A trapped electron with 44 nuclei, in a field

An electron spin 1/2 has H = 200 Sᶻ + Σ A S·I (model values, MHz) with 8 × ¹⁹F (I = 1/2, A = 50), 12 × ²³Na (I = 3/2, A = 5) and 24 × ¹⁹F (I = 1/2, A = 1). Bound the lowest energy E at M = Sᶻ + Σ Iᶻ = −41/2, −1/2 and 35/2.

Bounds are rounded outwards (lower ones down, upper ones up), and the pieces' minima and the coefficients in Hψ/ψ are rounded down. Gains and percentages come from the printed bounds.

A star of bonds has no sign problem, so by Perron–Frobenius each group's total spin K is maximal in the lowest state, K = (4, 18, 12). Give each a piece A S·K + βSᶻ − μm, with m = Sᶻ + Kᶻ. These sum to H − μM if Σβ = 200 + 2μ, and then E ≥ μM + the sum of their minima. Their lower Breit–Rabi levels are −A/4 − μm − ½√(A²(K+½)² + 2Aβm + β²), or AK/2 ± β/2 − μm in the stretched states m = ±(K+½). With μ = 0, β = (199, 0, 1) gives E ≥ −212.423 − 47.500 − 6.963 = −266.886 at every M.

Barta's bound is E ≥ min Hψ/ψ for any ψ > 0, with the off-diagonal elements made negative. View a group as 2K qubits with n up, and take ψ = Π zⁿ. To the diagonal energy, flip-flops add −Σ|A|z(2K − n)/2 with the electron up, and −Σ|A|n/(2z) with it down.

M = −41/2. The basis state Sᶻ = −1/2, Kᶻ = (4, −12, −12) gives E ≤ −(200 + 50×4 − 5×12 − 1×12)/2 = −164. With μ = −3.3 the minima are:
  A = 50, β = 33, at m = 7/2: −12.5 + 11.55 − ½√(225² + 11550 + 33²) ≥ −126.712
  A = 5, β = 149.4, at m = −25/2: −1.25 − 41.25 − ½√(92.5² − 18675 + 149.4²) ≥ −97.731
  A = 1, β = 11, at m = −25/2 (stretched): 6 − 5.5 − 41.25 ≥ −40.750
So E ≥ −126.712 − 97.731 − 40.750 + 67.65 = −197.543. With z = (1.3, 0.52, 0.074), Hψ/ψ is at least:
  electron up, Σn = 13: −358.688 + 57.5n₁ + 3.8n₂ + 0.537n₃, least at (0, 0, 13): −351.707
  electron down, Σn = 14: 51 − 44.231n₁ − 7.308n₂ − 7.257n₃, least at (8, 6, 0): −346.696
So E ≥ −351.707 by Barta. Diagonalizing 189 states certifies [−189.77, −189.76], with ⟨Kᶻ⟩ ≈ (3.11, −11.29, −11.94).

M = −1/2. The basis state Sᶻ = −1/2, Kᶻ = (4, 8, −12) gives E ≤ −(200 + 50×4 + 5×8 − 1×12)/2 = −214. With μ = −1.6 the minima are:
  A = 50, β = 71, at m = 7/2: −12.5 + 5.6 − ½√(225² + 24850 + 71²) ≥ −148.777
  A = 5, β = 110, at m = 17/2: −1.25 + 13.6 − ½√(92.5² + 9350 + 110²) ≥ −74.262
  A = 1, β = 15.8, at m = −23/2: −0.25 − 18.4 − ½√(12.5² − 363.4 + 15.8²) ≥ −21.910
So E ≥ −148.777 − 74.262 − 21.910 + 0.8 = −244.149. With z = (1.4, 1.4, 1), Hψ/ψ is at least:
  electron up, Σn = 33: −469 + 60n₁ + 6n₂ + n₃, least at (0, 9, 24): −391
  electron down, Σn = 34: 51 − 42.858n₁ − 4.286n₂ − n₃, least at (8, 26, 0): −403.3
So E ≥ −403.3 by Barta. Diagonalizing 450 states certifies [−233.62, −233.61], with ⟨Kᶻ⟩ ≈ (3.67, 8.17, −11.90).

M = 35/2. The basis state Sᶻ = −1/2, Kᶻ = (4, 18, −4) gives E ≤ −(200 + 50×4 + 5×18 − 1×4)/2 = −243. With μ = −0.5 the minima are:
  A = 50, β = 146, at m = 7/2: −12.5 + 1.75 − ½√(225² + 51100 + 146²) ≥ −186.137
  A = 5, β = 23, at m = 35/2: −1.25 + 8.75 − ½√(92.5² + 4025 + 23²) ≥ −49.750
  A = 1, β = 30, at m = −5/2: −0.25 − 1.25 − ½√(12.5² − 150 + 30²) ≥ −16.552
So E ≥ −186.137 − 49.750 − 16.552 − 8.75 = −261.189. With z = (1.7, 3.4, 21), Hψ/ψ is at least:
  electron up, Σn = 51: −949 + 67.5n₁ + 11n₂ + 11n₃, least at (0, 36, 15): −388
  electron down, Σn = 52: 51 − 39.706n₁ − 3.236n₂ − 0.524n₃, least at (8, 36, 8): −387.336
So E ≥ −388 by Barta. Diagonalizing 243 states certifies [−254.2454, −254.2453], with ⟨Kᶻ⟩ ≈ (3.97, 17.93, −3.92).

Each bound's distance from the upper end of E's enclosure, relative to that end's gain below the basis state. The last two bounds optimize a log ψ that is quadratic in the n's:
M | gain | pieces | Barta | quadratic, lower | quadratic, upper
−41/2 | 25.76 | 30% | 629% | −199.71 (39%) | −189.28 (1.9%)
−1/2 | 19.61 | 54% | 865% | −242.53 (45%) | −233.39 (1.1%)
35/2 | 11.2453 | 62% | 1189% | −261.48 (64%) | −254.2379 (0.066%)